H at 2.5 bohr from a hard wall, in an electric field of 0.15: a moment bootstrap for the energy, and which identities to add

An electron moves at distance r from a nucleus of charge 1 fixed at the origin. An electric field of 0.15 is parallel to z. A hard wall confines it to z ≥ −2.5. E is the ground-state energy. In atomic units
  H = −∇²/2 + V, with V = 3z/20 − 1/r.
A large variational calculation gives E ≈ −0.483836 (computed). The task is to prove a lower bound without a basis set.

The configurations are |z| ≤ r with z ≥ −2.5. The lowest state is unique and has no nodes, so it is a function of r and z. With Δ = ∇²,
  |∇r|² = 1, |∇z|² = 1, ∇r·∇z = z/r, Δr = 2/r, Δz = 0.

Let ψ be the lowest state, ⟨X⟩ the mean of X with weight |ψ|², and g = ∇ ln ψ. For any function f, ⟨f(H − E)⟩ = 0, which after integrating by parts reads
  ⟨f|g|²/2 + f(V − E) − Δf/4⟩ = 0.
For any vector field Y, integrating by parts gives
  ⟨Y·g + div Y/2⟩ = 0,
where div(h∇v) = ∇h·∇v + hΔv. Here Y and ∇f must stay bounded near the charges, have no jumps, and grow at most like a power, so that no boundary term is left. The bootstrap keeps a few of these identities, forgets that they come from a wave function, and allows any probability distribution of the configuration and of g that satisfies them. The bound is the lowest energy of any allowed distribution. An identity that this distribution already satisfies can't improve it alone. One that it violates may not either, if other distributions tie with it. To prove a bound, add the identities with multipliers, so that f and Y become sums. Completing the square in g gives
  ⟨f(V − E) − Δf/4 + div Y/2 − |Y|²/(2f)⟩ ≤ 0, provided that f ≥ 0.
So if the function in these brackets is nowhere negative with E₀ in place of E, then (E − E₀)⟨f⟩ ≥ 0, and E ≥ E₀. “Proved” means that this was verified rigorously for all configurations by Bernstein subdivision. Proved bounds are rounded down, and the gaps and their percentages come from the bounds and E as printed. Limits are for ε → 0⁺, and a vanishing probability can still add to a mean that is large there. The distributions are rounded, so they meet even the kept identities only to within about 3% of their terms.

Each round scans a list of 28 simple identities for single additions, taking each f with its matching Y. It also looks for groups, by adding all the identities up to some degree and, if they gain, dropping the least useful in turn. It sets aside additions that gain too little, are numerically doubtful, or would bring more than 6 new identities or 17 in all. Of the rest it keeps the one with the largest estimate of ln(old gap/new gap)/(n + 1), even if another has a better bound. Here n is the number of identities added, and the gap is to the computed E. Any other additions shown are picked afterwards, and only if their bounds are worse and don't nearly tie. The tests on the distributions also come afterwards, and play no part in the choice.

Start with (1) and (2):
  (1) f = 1: ⟨|g|²⟩/2 + 3⟨z⟩/20 − ⟨1/r⟩ − E = 0.
  (2) Y = ∇r: ⟨∇r·g⟩ + ⟨1/r⟩ = 0.
With f = 1 and Y = ∇r, E ≥ −0.88 is proved, which leaves a gap of 0.40 to the computed E.
The allowed distribution with the lowest energy is about this one (computed), which no wave function has:
  probability 1 at r = 2.5, z = −2.5 (at the wall, along −z), with g = −∇r
  probability 0.6ε at r = ε, z = 0 (at the origin, at 90° to +z), with g = −∇r

Round 1. Some of the candidate identities, tested on this distribution with E = −0.88:
  (3) f = z²: ⟨z²|g|²⟩/2 − 1/2 − ⟨z²/r⟩ + 3⟨z³⟩/20 − E⟨z²⟩ = 0.
    Here the left side is 3.13 − 0.50 − 2.50 − 2.34 + 5.50 ≈ 3.29.
  (4) Y = z²∇r: ⟨z²∇r·g⟩ + 2⟨z²/r⟩ = 0.
    Here the left side is −6.25 + 5.00 ≈ −1.25.
  (5) Y = ∇z: ⟨∇z·g⟩ = 0.
    Here the left side is 1.00.
  (6) f = r²: ⟨r²|g|²⟩/2 − 3/2 − ⟨r⟩ + 3⟨r²z⟩/20 − E⟨r²⟩ = 0.
    Here the left side is 3.13 − 1.50 − 2.50 − 2.34 + 5.50 ≈ 2.29.
  (7) Y = r²∇r: ⟨r²∇r·g⟩ + 2⟨r⟩ = 0.
    Here the left side is −6.25 + 5.00 ≈ −1.25.
  (8) f = r: ⟨r|g|²⟩/2 − ⟨1/r⟩/2 − 1 + 3⟨rz⟩/20 − E⟨r⟩ = 0.
    Here the left side is 1.25 − 0.50 − 1.00 − 0.94 + 2.20 ≈ 1.01.
  (9) Y = r∇r: ⟨r∇r·g⟩ + 3/2 = 0.
    Here the left side is −2.50 + 1.50 ≈ −1.00.
Adding identities to those kept so far would give (computed):
  (3) and (4): E ≥ −0.66
  (5): no gain (meaning under about 1% of what is left to gain)
  (6) and (7): E ≥ −0.77
  (8) and (9): E ≥ −0.77
Keep (3) and (4). Leaving one of them out would give, for example (computed):
  (3) alone: E ≥ −0.74
With f = 1 + 0.26z² and Y = (1 + 0.13z²)∇r, E ≥ −0.668 is proved, which leaves a gap of 0.18.
The allowed distribution with the lowest energy is about this one (computed), which no wave function has:
  probability 0.627 at r = 0.83, z = −0.58 (at 134° to +z), with g = −0.96∇r
  probability 0.16 at r = 2.5, z = −2.5 (at the wall, along −z), with g = −0.69∇r
  probability 0.16 at r = 7.1, z = −2.5 (at the wall, at 111° to +z), with g = −0.69∇r
  probability 0.053 at r = 1.5, z = −0.5 (at 109° to +z), with g = −0.969∇r

Round 2. Some of the candidate identities, tested on this distribution with E = −0.668:
  (5) as above.
    Here the left side is 0.587.
  (10) f = z: ⟨z|g|²⟩/2 + 3⟨z²⟩/20 − ⟨z/r⟩ − E⟨z⟩ = 0.
    Here the left side is −0.370 + 0.334 + 0.672 − 0.795 ≈ −0.159.
  (11) Y = z∇r: ⟨z∇r·g⟩ + 3⟨z/r⟩/2 = 0.
    Here the left side is 0.93 − 1.01 ≈ −0.08.
Adding identities to those kept so far would give (computed):
  (5): E ≥ −0.655
  (10) and (11): E ≥ −0.642
  (5) and (11): E ≥ −0.603
  (11): no gain
Keep (5) and (11). With f = 1 + 0.111z² and Y = (1 + 0.19z + 0.08z²)∇r + 0.28∇z, E ≥ −0.605 is proved, which leaves a gap of 0.12.

Round 3. Some of the candidate identities:
  (12) f = z³: ⟨z³|g|²⟩/2 − 3⟨z⟩/2 − ⟨z³/r⟩ + 3⟨z⁴⟩/20 − E⟨z³⟩ = 0.
  (13) Y = z∇z: ⟨z∇z·g⟩ + 1/2 = 0.
  (14) f = r²z: ⟨r²z|g|²⟩/2 − 5⟨z⟩/2 − ⟨rz⟩ + 3⟨r²z²⟩/20 − E⟨r²z⟩ = 0.
  (15) Y = r²z∇r: ⟨r²z∇r·g⟩ + 5⟨rz⟩/2 = 0.
  (16) Y = z³∇r: ⟨z³∇r·g⟩ + 5⟨z³/r⟩/2 = 0.
Adding identities to those kept so far would give (computed):
  (10): E ≥ −0.601
  (13): no gain
  (6) and (7): E ≥ −0.599
  (14) and (15): no gain
  (12) and (16): E ≥ −0.566
Keep (12) and (16). Leaving one of them out would give, for example (computed):
  (12) alone: E ≥ −0.574
With f = 1 + 0.052z² + 0.05z³ and Y = (1.004 + 0.15z + 0.005z² + 0.01z³)∇r + 0.186∇z, E ≥ −0.568 is proved, which leaves a gap of 0.084.

Round 4. Some of the candidate identities:
  (17) Y = z²∇z: ⟨z²∇z·g⟩ + ⟨z⟩ = 0.
  (18) Y = rz∇r: ⟨rz∇r·g⟩ + 2⟨z⟩ = 0.
Adding identities to those kept so far would give (computed):
  (17): E ≥ −0.565
  (13): no gain
  (6) and (18): E ≥ −0.547
  (6) and (7): E ≥ −0.563
  (10): E ≥ −0.564
Keep (6) and (18). Leaving one of them out would give, for example (computed):
  (6) alone: E ≥ −0.564
With f = 1 + 0.009r² + 0.02z² + 0.05z³ and Y = (1.003 + 0.12z + 0.05rz + 0.02z² − 0.005z³)∇r + 0.187∇z, E ≥ −0.548 is proved, which leaves a gap of 0.064.

Round 5. Some of the candidate identities:
  (19) Y = z³∇z: ⟨z³∇z·g⟩ + 3⟨z²⟩/2 = 0.
Adding identities to those kept so far would give (computed):
  (17): no gain
  (17) and (19): E ≥ −0.525
  (8) and (9): no gain
  (10): E ≥ −0.544
  (19): E ≥ −0.545
  (13): E ≥ −0.545
  (9): no gain
Keep (17) and (19). With f = 1 + 0.0184z² + 0.064z³ and Y = (1.001 + 0.12z + 0.02z² + 0.037z³)∇r + (0.172 + 0.07z² + 0.03z³)∇z, E ≥ −0.527 is proved, which leaves a gap of 0.043.
One more round was tried, but did not end in a better proved bound.

With 12 identities, the gap is 11% of the first one.